Moment hierarchy for the spin-1/2 Heisenberg model on the simplex-decorated square lattice, J = (1, 1, 1)

Spins 1/2 sit on the infinite square lattice with every site replaced by a fully connected group of sites, one for each of its bonds. Its 2D cell has four sites (A1 to A4), and A2(0,−1) is A2 shifted by (0,−1) cells. Each cell's eight bonds form three symmetry classes:
class 1, J₁ = 1: A1–A3, A1–A4, A2–A3, A2–A4 (making squares)
class 2, J₂ = 1: A1–A2, A3–A4 (making dimers)
class 3, J₃ = 1: A1–A2(0,−1), A3–A4(1,0) (making dimers)
H = Σ J Sᵢ·Sⱼ counts each bond once, with ħ = 1. Bound the ground-state energy per site, e.

Bounds and proved ranges are rounded outwards (lower ends down, upper ends up), and a tiny safety margin can shift even round values. Gaps and percentages come from the printed numbers.

Let c₁, c₂, c₃ be the means of ⟨S·S⟩ over each class. Then e = c₁ + 0.5 c₂ + 0.5 c₃. Squares give a first bound. Their four-spin terms cancel by S×S = iS, and an unbonded pair is given its extreme S·S.
Let S be A1's spin, and L₁ the sum over A3, A4, L₂ the spin of A2 and L₃ the spin of A2(0,−1). For U = −2.01 S − 0.38 L₁ − 0.38 L₂ − 0.52 L₃ + iS×(0.77 L₁ + 0.77 L₂ + L₃) and V = 1 + S·(0.77 L₁ + 0.77 L₂ + L₃),
  0 ≤ U†·U + V² = 4.030075 + 4.9849 S·L₁ + 4.9849 S·L₂ + 6.0704 S·L₃ + 0.589075 L₁² + 1.17815 L₁·L₂ + 1.5502 L₁·L₃ + 0.589075 L₂² + 1.5502 L₂·L₃ + 1.0204 L₃².
On average S·L₁ = 2c₁, S·L₂ = c₂, S·L₃ = c₃, L₁² = 1.5 + 2c₂, L₁·L₂ = 2c₁, L₁·L₃ ≤ 0.5, L₂² = 0.75, L₂·L₃ ≤ 0.25 and L₃² = 0.75, so 12.3261 c₁ + 6.16305 c₂ + 6.0704 c₃ ≥ −1165351/160000.
Multiplying by 0.08113 gives e ≥ −0.59091 + R, with the remainder R = −0.00002 c₁ − 0.000009 c₂ + 0.00751 c₃ (rounded away from zero). Since c₁ ≤ 1/4, c₂ ≤ 1/4 and c₃ ≥ −3/4, R ≥ −0.00564. So e ≥ −0.5966.

Any state bounds e from above. These repeat a unit along the given cell vectors, perhaps with commuting or disjoint gates on top, so that interval arithmetic can evaluate them on the infinite lattice.
optimized unit | repeated by | e ≤
four unentangled spins | (1,0) (0,1) | −0.25 + 10⁻⁶
four spins with 8 commuting gates exp(−iθSᶻSᶻ), one a bond, in local axes | (1,0) (0,1) | −0.4203
one 16-site cluster | (2,0) (1,−2) | −0.4225
one 16-site cluster joined by four 4-site gates | (2,0) (0,2) | −0.4597

The matrix ⟨P†Q⟩ over any list of operators is positive semidefinite in every state. A ground state averaged over symmetries keeps its energy, so entries can be equated under translations and 8 point operations, and many vanish or coincide by spin symmetries and time reversal. Optimizing over the remaining entries, or moments, is a semidefinite program, whose dual certificate is verified in interval arithmetic. The list is centred on A1, with 1 included, and reach is the sum of an operator's sites' distances from the centre, in bonds. For example, with A1, A3, A2 as sites 0 to 2, the matrix's real part, summed over components, includes
P \ Q | S₀ | S₁ | S₂ | iS₀×S₁ | iS₀×S₂
S₀ | 3/4 | c₁ | c₂ | −c₁ | −c₂
S₁ | c₁ | 3/4 | c₁ | c₁ | 0
S₂ | c₂ | c₁ | 3/4 | 0 | c₂
iS₀×S₁ | −c₁ | c₁ | 0 | 3/8 − (1/2)c₁ | (1/2)c₁
iS₀×S₂ | −c₂ | 0 | c₂ | (1/2)c₁ | 3/8 − (1/2)c₂

rung | operators added (how many) | moments | e ≥ | relative gap to −0.4597 | uncertified c₁, c₂, c₃ | seconds
1 | Sᵢ to reach 1 (5) | 5 | −0.7501 | 63% | −0.250, −0.250, −0.750 | <0.1
2 | Sᵢ to reach 6 (83) | 110 | −0.7501 | 63% | −0.246, −0.258, −0.750 | <0.1
3 | Sᵢ·Sⱼ on bonds to reach 6 (37) | 185 | −0.6081 | 32% | −0.212, −0.179, −0.613 | 0.1
4 | Sᵢ×Sⱼ on bonds to reach 7 (55) | 425 | −0.5068 | 10% | −0.170, −0.157, −0.516 | 0.3
5 | rank-2 SᵢSⱼ on bonds to reach 6 (37) | 425 | −0.5068 | 10% | −0.170, −0.157, −0.516 | 0.3
6 | products of spins two steps apart to reach 3 (45) | 785 | −0.5064 | 10% | −0.170, −0.159, −0.514 | 0.7
7 | three-spin products to reach 3 (52) | 1334 | −0.4958 | 7.9% | −0.152, −0.150, −0.537 | 2
8 | Sᵢ·Sⱼ on bonds to reach 9 (90); Sᵢ×Sⱼ on bonds to reach 9 (90); rank-2 SᵢSⱼ on bonds to reach 9 (90); products of spins two steps apart to reach 7 (237); three-spin products to reach 6 (140) | 4471 | −0.4940 | 7.5% | −0.152, −0.143, −0.541 | 37
Rank 2 is the symmetric traceless part of the tensor product, and pairs two steps apart get all three products. Three-spin products live on connected triples, as Sᵢ(Sⱼ·Sₖ) and Sᵢ·(Sⱼ×Sₖ). The levels of a two-arm star require c₂ + c₃ ≥ −1, but rung 2 has −1.008. Rung 3 has −0.792.

Starting from rung 7's −0.4958, each group of operators is either dropped or extended by one shell, and the extensions' gains were used to choose rung 8:
operators | e ≥ if dropped | next reach (how many) | moments | e ≥ if extended
Sᵢ | −0.5005 | 7 (111) | 1566 | −0.4958
Sᵢ·Sⱼ on bonds | −0.4958 | 7 (55) | 1424 | −0.4957
Sᵢ×Sⱼ on bonds | −0.5025 | 8 (66) | 1416 | −0.4958
rank-2 SᵢSⱼ on bonds | −0.4958 | 7 (55) | 1424 | −0.4958
products of spins two steps apart | −0.4959 | 4 (81) | 1566 | −0.4956
three-spin products | −0.5064 | 4 (76) | 1526 | −0.4956
Dropping three-spin products costs most, 0.0106 or 29% of that rung's gap. Adding Sᵢ·Sⱼ on bonds gained 0.142 at first, but none of that is lost by dropping them now.

Rung 8 raises the −0.5966 worked out above to −0.4940, with a separate certificate that isn't printed. So −0.4940 ≤ e ≤ −0.4597, which is 0.2097 to 0.2440 below the unentangled state's −0.25. Diagonalizing 20 sites with periods (2,−1) (1,2) gives an uncertified −0.4946, which the lower bound rules out for the infinite lattice. Minimizing and maximizing a mean under rung 7 and e ≤ −0.4597 bounds it too.
symmetry-averaged mean | rung 8, uncertified | best trial state | proved range
c₁ | −0.152 | −0.149 | −0.418 to −0.007
c₂ | −0.143 | −0.068 | −0.575 to 0.221
c₃ | −0.541 | −0.553 | −0.707 to −0.259
S·S on A1–A3(−1,0) (2 steps) | 0.088 | not run | −0.026 to 0.204
S·S on A1–A1(0,1) (2 steps) | 0.083 | not run | −0.195 to 0.229
S·S on A1–A1(1,0) (3 steps) | −0.025 | not run | ≥ −0.326
S·S on A1–A3(−1,−1) (3 steps) | −0.093 | not run | not run
S·S on A1–A2(1,−1) (4 steps) | 0.023 | not run | not run

At other values of J₂, rung 7 and a state with commuting gates, its repeating unit and angles chosen afresh for each row, give these bounds, beside the rung's uncertified means:
J₂ | e ≥ | e ≤ | relative gap | c₁ | c₂ | c₃ | S·S on A1–A3(−1,0)
0.25 | −0.5434 | −0.4922 | 10% | −0.39 | 0.21 | −0.37 | 0.17
0.5 | −0.5182 | −0.4665 | 11% | −0.37 | 0.19 | −0.40 | 0.17
0.75 | −0.4971 | −0.4423 | 12% | −0.32 | 0.13 | −0.45 | 0.16
1.25 | −0.5349 | −0.4718 | 13% | −0.05 | −0.46 | −0.39 | 0.03
1.5 | −0.6054 | −0.5624 | 7.6% | −0.01 | −0.64 | −0.23 | 0.01
2 | −0.7777 | −0.7499 | 3.7% | −0.001 | −0.71 | −0.12 | 0.0004